A particle in a decomino

· A · B C
· D E F ·
G H I J ·

A to J are unit squares. Bound the lowest eigenvalue λ of the continuum −∇² in the lettered region, with ψ = 0 on its walls. Which shared edges matter most to the lower bound?

Bounds are rounded outwards (lower ones down, upper ones up). Gaps, losses and percentages come from the printed bounds.

Enlarging the region lowers λ, so the enclosing 5×3 box gives λ ≥ π²(1/25 + 1/9) ≥ 1.491. Rounding it into a disc of the same area 10 also lowers it (Faber–Krahn), so λ ≥ 2.4048²π/10 ≥ 1.816. Along a wall-to-wall chord of length ℓ, the kinetic energy is at least π²/ℓ² per unit probability. Summed over the axis-parallel chords through a point, 1/ℓ² is 1/16 + 1/9 = 25/144 in H and J; 1/9 + 1/9 = 2/9 in D and F; 1/16 + 1/4 = 5/16 in I; 1/9 + 1/4 = 13/36 in B and E; 1/16 + 1 = 17/16 in G; 1/9 + 1 = 10/9 in A; and no less in C. So λ ≥ 25π²/144 ≥ 1.713.

The inscribed 3×2 rectangle DEFHIJ gives λ ≤ 13π²/36 ≤ 3.565. A better trial state mixes the normalized ground states of four rectangles, each extended by zero: u₁ on DEFHIJ (3×2, level 3.565), u₂ on GHIJ (4×1, level 10.49), u₃ on ADH (1×3, level 10.97) and u₄ on BFJ (1×3, level 10.97). Where they overlap, (∫uᵢuⱼ, ∫∇uᵢ·∇uⱼ) is (0.534, 1.65) for u₁u₂; (0.290, 0.637) for u₁u₃ and u₁u₄; (0.207, 0.356) for u₂u₃; (0.0859, 0.148) for u₂u₄. These are rounded to the safe side, and ψ = 50u₁ + 2u₂ + 3u₃ + 3u₄ has ∫ψ² ≥ 2806.3148 and ∫|∇ψ|² ≤ 9870.168, so λ ≤ 3.518.

Hersch's method gives each shared edge its own number p, and adds p∫ψ² over that edge to the energy on one side and −p∫ψ² on the other, which changes nothing in total. Each square then separates into intervals with these Robin coefficients at their ends (∞ at walls), and λ is at least the lowest square's level. The table gives each interval's two coefficients and its ground state, with rounded constants and coordinates measured within the square, and adds up the exact levels, each rounded down.

square | x ends: ground state | y ends: ground state | level ≥
A | (∞, ∞): sin(πx) | (−2.61, ∞): sinh(2.58(1−y)) | 9.86 − 6.66 = 3.20
B | (∞, 2.61): sin(2.40x) | (−1.73, ∞): sinh(1.59(1−y)) | 5.75 − 2.54 = 3.21
C | (−2.61, ∞): sinh(2.58(1−x)) | (∞, ∞): sin(πy) | −6.66 + 9.86 = 3.20
D | (∞, −0.19): sin(1.44x) | (−0.14, 2.61): sin(1.05(1−y) + 0.38) | 2.07 + 1.11 = 3.18
E | (0.19, 0.24): cos(0.644x − 0.29) | (0.16, ∞): sin(1.67(1−y)) | 0.41 + 2.77 = 3.18
F | (−0.24, ∞): sin(1.40(1−x)) | (0.12, 1.73): sin(1.11(1−y) + 0.57) | 1.96 + 1.22 = 3.18
G | (∞, −2.61): sinh(2.58x) | (∞, ∞): sin(πy) | −6.66 + 9.86 = 3.20
H | (2.61, −0.51): sin(0.668x + 0.25) | (∞, 0.14): sin(1.66y) | 0.44 + 2.73 = 3.17
I | (0.51, 0.65): cos(1.03x − 0.46) | (∞, −0.16): sin(1.46y) | 1.05 + 2.13 = 3.18
J | (−0.65, ∞): sin(0.990(1−x)) | (∞, −0.12): sin(1.49y) | 0.97 + 2.22 = 3.19

Hence λ ≥ 3.17, set by H. Subdividing tightens this. Each row below uses the optimal p on its grid for the lower bound, and Rayleigh–Ritz with piecewise biquadratic functions for the upper one. Graded parts grow as 1:3:5:… from both ends.

parts per side | numbers p | functions | lower | upper | gap/upper | time
1 | 11 | 23 | 3.19 | 3.40 | 6.2% | 6 ms
2 equal | 62 | 125 | 3.257 | 3.358 | 3.0% | 20 ms
4 equal | 284 | 569 | 3.302 | 3.348 | 1.4% | 30 ms
8 equal | 1208 | 2417 | 3.324 | 3.345 | 0.63% | 0.3 s
8 graded | 1208 | 2417 | 3.3332 | 3.3429 | 0.29% | 0.1 s
16 graded | 4976 | 9953 | 3.3397 | 3.3426 | 0.087% | 0.6 s

The certificate's 3.17 closes 89% of the gap between Faber–Krahn's 1.816 and the upper bound 3.3426.

The undivided squares give 3.190 with optimal p. Here one edge at a time is held at p = 0, a plain Neumann cut, and the others are re-optimized.

edge | size of its best p | λ ≥ | loss
A–D | 2.61 | 2.976 | 0.214
B–F | 1.74 | 3.017 | 0.173
G–H | 2.61 | 3.030 | 0.160
I–J | 0.66 | 3.082 | 0.108
H–I | 0.51 | 3.111 | 0.079
B–C | 2.61 | 3.126 | 0.064
E–I | 0.16 | 3.162 | 0.028
E–F | 0.24 | 3.163 | 0.027
D–E | 0.18 | 3.174 | 0.016
D–H | 0.15 | 3.183 | 0.007
F–J | 0.11 | 3.188 | 0.002